Bound states of a network with nine attractive vertices and two leads

The wires are BE, FG, GJ, HK of length 1; AB, BC, CD, DF, DK, DN, FH, HI, JL, KM, MN of length 2. Half-infinite leads start at F and I. A continuous ψ has the energy ∫ψ′² + Σαψ(vertex)², with α = −2 at C, J and K; α = −1 at A, G, I, L, M and N; α = 0 at B, D, E, F and H. Count the levels λ = −κ² below the continuum, and bound them.

Bounds on λ and κ are rounded outwards (lower ones down, upper ones up), and for the supersolution κ coth κℓ is rounded down and κ/sinh κℓ up. Percentages and factors come from the printed bounds, and are rounded up.

For given vertex values, named after the vertices, the least energy is approached with ψ linear on the wires and nearly constant on the leads:

−A²/2 + 2B² − C² + 2D² + E² + 2F² + G² + 2H² − I²/2 − J²/2 − L²/2 − AB − BC − 2BE − CD − DF − DK − DN − 2FG − FH − 2GJ − HI − 2HK − JL − KM − MN
= −(1/2)(A + B)² + (E − B)² + (3/2)(B − C/3)² − (7/6)(C + 3D/7)² − (1/2)(I + H)² − (1/2)(L + J)² + (G − F − J)² − (J + F)² + 2(F − D/4 − H/4)² + (19/8)(H − D/19 − 8K/19)² + (277/133)(D − 147K/554 − 133N/554)² − (629/1108)(K + 554M/629 + 147N/629)² + (277/629)(M − 241N/277)² − (117/277)N².

With seven negative squares, there are exactly seven negative levels.

Cutting every wire at its midpoint lowers all levels, and forcing ψ = 0 at a vertex's neighbours raises the lowest. Either way, each attractive vertex is left at the centre of a star, whose κ solves one equation.

vertex | cut star | pinned star
A, L | κ[tanh(κ)] = 1, κ ≤ 1.2 | κ[coth(2κ)] = 1, κ ≥ 0.957
C | κ[2 tanh(κ)] = 2, κ ≤ 1.2 | κ[2 coth(2κ)] = 2, κ ≥ 0.957
G | κ[2 tanh(κ/2)] = 1, κ ≤ 1.044 | unbound: Σ1/ℓ = 2 ≥ 1
I | κ[1 + tanh(κ)] = 1, κ ≤ 0.64 | κ[1 + coth(2κ)] = 1, κ ≥ 0.398
J | κ[tanh(κ/2) + tanh(κ)] = 2, κ ≤ 1.362 | κ[coth(κ) + coth(2κ)] = 2, κ ≥ 0.742
K | κ[tanh(κ/2) + 2 tanh(κ)] = 2, κ ≤ 1.005 | unbound: Σ1/ℓ = 2 ≥ 2
M, N | κ[2 tanh(κ)] = 1, κ ≤ 0.772 | unbound: Σ1/ℓ = 1 ≥ 1

So −1.86 ≤ λ₁ ≤ −0.915.

For given vertex values, the least energy plus κ²∫ψ² is a quadratic form. Its matrix Q has the diagonal α + κ×(leads) + Σκ coth κℓ and the off-diagonals −κ/sinh κℓ. At κ = 1.18, (κ coth κℓ, κ/sinh κℓ) is (1.426, 0.801) for ℓ = 1; (1.201, 0.225) for ℓ = 2. Rounded down and applied to (2, 1, 2, 1, 1, 7, 42, 1, 1, 90, 1, 101, 1, 1), Q gives

A: 0.201×2 − 0.225×1 = 0.177
B: 3.828×1 − 0.225×(2 + 2) − 0.801×1 = 2.127
C: 0.402×2 − 0.225×(1 + 1) = 0.354
D: 4.804×1 − 0.225×(2 + 7 + 1 + 1) = 2.329
E: 1.426×1 − 0.801×1 = 0.625
F: 5.008×7 − 0.225×(1 + 1) − 0.801×42 = 0.964
G: 1.852×42 − 0.801×(7 + 90) = 0.087
H: 3.828×1 − 0.225×(7 + 1) − 0.801×1 = 1.227
I: 1.381×1 − 0.225×1 = 1.156
J: 0.627×90 − 0.801×42 − 0.225×101 = 0.063
K: 1.828×1 − 0.225×(1 + 1) − 0.801×1 = 0.577
L: 0.201×101 − 0.225×90 = 0.051
M: 1.402×1 − 0.225×(1 + 1) = 0.952
N: 1.402×1 − 0.225×(1 + 1) = 0.952

Such a positive vector with no negative row (a supersolution) makes Q positive semidefinite, so λ₁ ≥ −1.3924. In general Q has one negative pivot for each level below −κ². Take the pivots from A to N.

At κ = 1.179 they are 0.200, 3.57, 0.386, 4.67, 1.24, 4.99, 1.72, 3.82, 1.37, 0.253, 1.64, 2.5×10⁻⁵, 1.36, 1.32, and at 1.178 the negative one is L's −0.0031, so −1.3901 ≤ λ₁ ≤ −1.3876.
At κ = 1.007 they are 0.044, 1.68, 0.043, 2.41, 0.115, 4.29, 1.47, 3.38, 1.03, −0.131, 1.06, 0.612, 1.02, 0.858, and at 1.006 the negative ones are E's −0.055 and J's −0.13, so −1.0141 ≤ λ₂ ≤ −1.0120.
At κ = 0.966 they are 0.0074, −7.72, 0.025, 0.813, 1.19, 4.16, 1.41, 3.29, 0.949, −0.225, 0.958, 0.370, 0.929, 0.771, and at 0.965 the negative ones are B's −9.2, J's −0.23 and N's −0.054, so −0.9332 ≤ λ₃ ≤ −0.9312.
At κ = 0.754 they are −0.168, 3.58, −0.371, 3.66, 0.970, 3.57, 1.13, 2.80, 0.542, −0.721, 0.491, 0.0021, 0.353, 0.163, and at 0.753 the negative ones are A's −0.17, C's −0.37, J's −0.72 and N's −0.019, so −0.5686 ≤ λ₄ ≤ −0.5670.
At κ = 0.717 they are −0.197, 3.44, −0.431, 3.52, 0.940, 3.45, 1.09, 2.73, 0.472, −0.811, 0.391, −0.035, 0.278, 0.0020, and at 0.716 the negative ones are A's −0.20, C's −0.43, J's −0.81, L's −0.036 and N's −0.011, so −0.5141 ≤ λ₅ ≤ −0.5126.
At κ = 0.489 they are −0.350, 2.90, −0.763, 2.84, 0.784, 2.80, 0.827, 2.29, 0.059, −1.42, −0.643, −0.215, 0.593, 0.0027, and at 0.488 the negative ones are A's −0.35, C's −0.76, J's −1.4, K's −0.66, L's −0.22 and N's −0.0048, so −0.23913 ≤ λ₆ ≤ −0.23814.
At κ = 0.299 they are −0.442, 2.65, −0.967, 2.46, 0.692, 2.35, 0.647, 1.99, −0.254, −1.94, −0.230, −0.322, 1.10, 0.0014, and at 0.298 the negative ones are A's −0.44, C's −0.97, I's −0.26, J's −1.9, K's −0.23, L's −0.32 and N's −0.0013, so −0.08941 ≤ λ₇ ≤ −0.08880.

Against those upper bounds, κ² of the deepest cut stars overstates the binding energies by at most 34%, 43%, 55%, a factor of 2.6, a factor of 2.2, a factor of 4.3 and a factor of 6.8, and the supersolution, with κ set just above the numerical ground state's, overstates the first by at most 0.35%.